A Delsarte–Yudin test of orthogonal simplices with 2, 2, 3 and 4 vertices as a ground state of exp(−2r)/r on S⁶

N = 11 classical particles lie on the unit sphere in ℝ⁷, and r is the chord between two. The energy E sums exp(−2r)/r over all 55 pairs, and E₀ is its minimum. The candidate is the vertices of regular simplices of 2, 2, 3 and 4 points, centred at 0 in mutually orthogonal subspaces.

Bounds are rounded outwards (lower ones down, upper ones up). Unlike other decimals, differences from a bound (also as percentages) use its printed value, and shares of the slack are rounded so that they add up.

The simplices contain 2 pairs with inner product −1, 3 pairs with inner product −1/2 and 6 pairs with inner product −1/3, and the other 44 pairs are orthogonal.

Write exp(−2r)/r as f(t), with t = x·y = 1 − r²/2. The zonal polynomials of S⁶ are P₁ = t, P₂ = (7t² − 1)/6, P₃ = (3t³ − t)/2, … Decimals are calculated from unrounded values, and then rounded.
t | partners n (mean) | f | P₂ | P₃
−1 | 4/11 | 0.009157819 | 1 | −1
−1/2 | 6/11 | 0.01807171 | 1/8 | 1/16
−1/3 | 12/11 | 0.02336769 | −1/27 | 1/9
0 | 8 | 0.04179407 | −1/6 | 0
So E/N = ½ Σ n f = 0.186516. The candidate's structure factors S_k = 1 + Σ n P_k are S₁ = 0, S₂ = 23/396, S₃ = 19/24, so it's a 1-design. Any configuration's S_k are sums of squares, and for h = Σ c_k P_k,
2E/N = 11c₀ − h(1) + Σ n (f − h) + Σ_(k≥1) c_k S_k.
A bound needs h ≤ f and c₁, c₂, … ≥ 0.

Interpolating f at its own −1, −1/2, −1/2, −1/3, −1/3, 0, 0 gives Newton coefficients 0.009157819, 0.01782777, 0.01812707, 0.01677075, 0.01382322, 0.01441154, 0.01447025, and h = 0.06093786 + 0.1236155 P₁ + 0.1334762 P₂ + 0.09834406 P₃ + 0.05125504 P₄ + 0.01778983 P₅ + 0.003238097 P₆. It proves E₀/N ≥ 0.09082, and misses the candidate by (c₂S₂ + c₃S₃ + c₄S₄ + c₅S₅ + c₆S₆)/2 ≈ 0.0957.

In an ideal 2-design, the 10 partners would have Σt = −1, Σt² = 4/7. Radau quadrature puts them at −1 and the root of 21t + 1, with weights 0.55, 9.45. The divided differences of f at −1, −1/21, −1/21 are
order 0: 0.009157819, 0.03820377, 0.03820377
order 1: 0.03049825, 0.07101971
order 2: 0.04254754
Newton's products expand as
t + 1 = 1 + P₁
(t + 1)(t + 1/21) = 4/21 + (22/21) P₁ + (6/7) P₂
So h = 0.04776036 + 0.07507186 P₁ + 0.03646932 P₂. The slack f − h = (t + 1)(t + 1/21)² f⁽³⁾(ξ)/6 is nonnegative, like every derivative of f. Hence E₀/N ≥ (11c₀ − h(1))/2 ≈ (11 × 0.04776036 − 0.1593015)/2, and
0.18303 ≤ E₀/N ≤ 0.18652.

These bounds differ by 0.00349, which is 2.3% of the 0.152 saved over random positions. Of the slack, 25.7% comes from t = −1/2, 31.0% from t = −1/3, 12.9% from t = 0 and 30.4% from S₂. The candidate is not a ground state: numerical descent reaches a verified E/N ≤ 0.18642, which is below the candidate's E/N by 9.6×10⁻⁵, or 2.8% of the gap. So 0.18303 ≤ E₀/N ≤ 0.18642.

Lower degrees give 0.173 (degree 1, contacts at −0.1).